Quantum bond vibrations in a C₁₆H₁₂ skeleton with one five-membered ring and two six-membered rings

In a Su–Schrieffer–Heeger model without Coulomb terms, 16 π electrons in all, each of spin ½, move on 16 carbon atoms, bonded along 1–2–3–4–5–6–7–8–9–10–11–6, 2–7, 3–12–13–14–15–16–12. The one-electron matrix h has −t on each of the 18 bonds, and each t is the coordinate of its own untruncated oscillator, with the potential (t − 1)²/κ and the quantum ω. In units of an unstrained bond's hopping, κ = 0.5 and ω = 0.1. Enclose the ground energy E, counted from the free oscillators' zero-point energy.

Bounds are rounded outwards (lower ones down, upper ones up), and both terms of a bond's energy are rounded so as to lower it. The tables' gaps come from the printed numbers.

At t = 1, det(x + h) = (x² + x − 1)(x² − 2)(x¹² − x¹¹ − 14x¹⁰ + 13x⁹ + 69x⁸ − 58x⁷ − 146x⁶ + 108x⁵ + 131x⁴ − 83x³ − 43x² + 22x + 2). The occupied Hückel levels are −2.437, −2.114, −1.667, −1.414, −1.119, −0.801, −0.618, −0.591, which before rounding give −21.523. A Lewis structure that doubles 1–2, 3–12, 4–5, 6–11, 7–8, 9–10, 13–14, 15–16, at t = 1.5, gives E ≤ −8·2.5 = −20.

At any geometry the electrons' energy is at least −tr|X|, with X = h − μ, and tr|X| ≤ tr(A + XA⁻¹X)/2 for every matrix A > 0. That is quadratic in the t's, so H lies above a set of softened harmonic oscillators. For μ = 0 and a diagonal A, each atom adds −A/2. A bond gains −ct², with c the mean of 1/A on its two atoms, and its ground energy is −c/(1 − κc) + (ω/2)(√(1 − κc) − 1).
A = 2, as in McClelland's bound, gives E ≥ −16·1 − 18(0.6667 + 0.0067) = −28.1212. Better, take A = 1.4 on the one atom with one bond, 1.9 on the ten atoms with two bonds and 2.3 on the five atoms with three bonds:
one bond of type 1–3: c = 185/322, 1 − κc = 459/644, energy −0.8062 − 0.0078
seven bonds of type 2–2: c = 10/19, 1 − κc = 14/19, energy −0.7143 − 0.0071
six bonds of type 2–3: c = 210/437, 1 − κc = 332/437, energy −0.6326 − 0.0065
four bonds of type 3–3: c = 10/23, 1 − κc = 18/23, energy −0.5556 − 0.0058
So E ≥ −(1·1.4 + 10·1.9 + 5·2.3)/2 − 1·0.814 − 7·0.7214 − 6·0.6391 − 4·0.5614 = −27.894.

From above, relaxing the bonds to t = 1 + κp, with p the bond order, moves the levels to −3.11, −2.75, −2.19, −1.85, −1.44, −1.11, −0.88, −0.76, at an elastic cost of 3.343. From the unrounded levels, that determinant gives E ≤ −24.844, and mixing in states with one phonon and one electron–hole pair gives E ≤ −24.890 (40 ms). The unrounded levels' HOMO–LUMO gap goes from 0.672 to 0.907. The tables give upper minus lower bound relative to the upper bound's gain over Hückel, here 3.367. The choice A = |X|, with μ at the Fermi level, makes the inequality exact at one geometry. At the relaxed one its diagonal is 1.19, 2.08, 1.95, 1.73, 1.68, 2.05, 2.00, 1.73, 1.76, 1.77, 1.71, 1.95, 1.63, 1.67, 1.67, 1.63. The first two rows are worked above, and each later bound is a separate certificate with a full matrix A.
A | E ≥ | gap
a number | −28.1212 | 96%
by number of bonds | −27.894 | 89%
|X| with every t ≈ 1.30 | −25.159 | 8.0%
|X| at the relaxed geometry | −25.058 | 5.0%
optimized (50 ms) | −25.049 | 4.7%

At the relaxed geometry the comparison potential touches the true one and is convex, so for classical nuclei that geometry is the global minimum (to 10⁻⁶ in energy). The optimized A leaves frequencies of 0.63 to 0.88 times ω. Against the determinant it loses 0.205, 2.1% of that in the potential's minimum and 97.9% in zero-point energy, while the phonon admixture gains 0.046. Uncertified:
bonds | Hückel p | relaxed t | mean t in the lower bound
1–2 | 0.75 | 1.40 | 1.39
2–3 | 0.45 | 1.21 | 1.21
2–7 | 0.42 | 1.19 | 1.19
3–4 | 0.56 | 1.26 | 1.27
3–12 | 0.51 | 1.28 | 1.27
4–5 | 0.74 | 1.39 | 1.38
5–6 | 0.50 | 1.23 | 1.23
6–7 | 0.54 | 1.28 | 1.28
6–11 | 0.58 | 1.29 | 1.29
7–8 | 0.61 | 1.31 | 1.31
8–9 | 0.68 | 1.34 | 1.34
9–10 | 0.63 | 1.32 | 1.31
10–11 | 0.70 | 1.35 | 1.35
12–13, 12–16 | 0.54 | 1.25 | 1.25
13–14, 15–16 | 0.72 | 1.38 | 1.37
14–15 | 0.58 | 1.27 | 1.27

one change | range of relaxed t | E ≥, relaxed A | E ≥, optimized A | E ≤ | gap
ω = 0.03 | as above | −24.909 | −24.907 | −24.858 | 1.5%
ω = 0.3 | as above | −25.483 | −25.434 | −24.970 | 13%
ω = 0.5 | as above | −25.909 | −25.797 | −25.037 | 22%
ω = 1 | as above | −26.974 | −26.639 | −25.168 | 40%
κ = 0.1 | 1.04 to 1.08 | −22.233 | −22.231 | −22.195 | 5.4%
κ = 0.2 | 1.08 to 1.15 | −22.940 | −22.937 | −22.868 | 5.1%
κ = 0.3 | 1.12 to 1.23 | −23.647 | −23.642 | −23.541 | 5.0%
κ = 1.2 | 1.38 to 2.04 | unstable | −29.988 | −29.669 | 3.9%
κ = 1.5 | 1.44 to 2.34 | unstable | −32.129 | −31.761 | 3.6%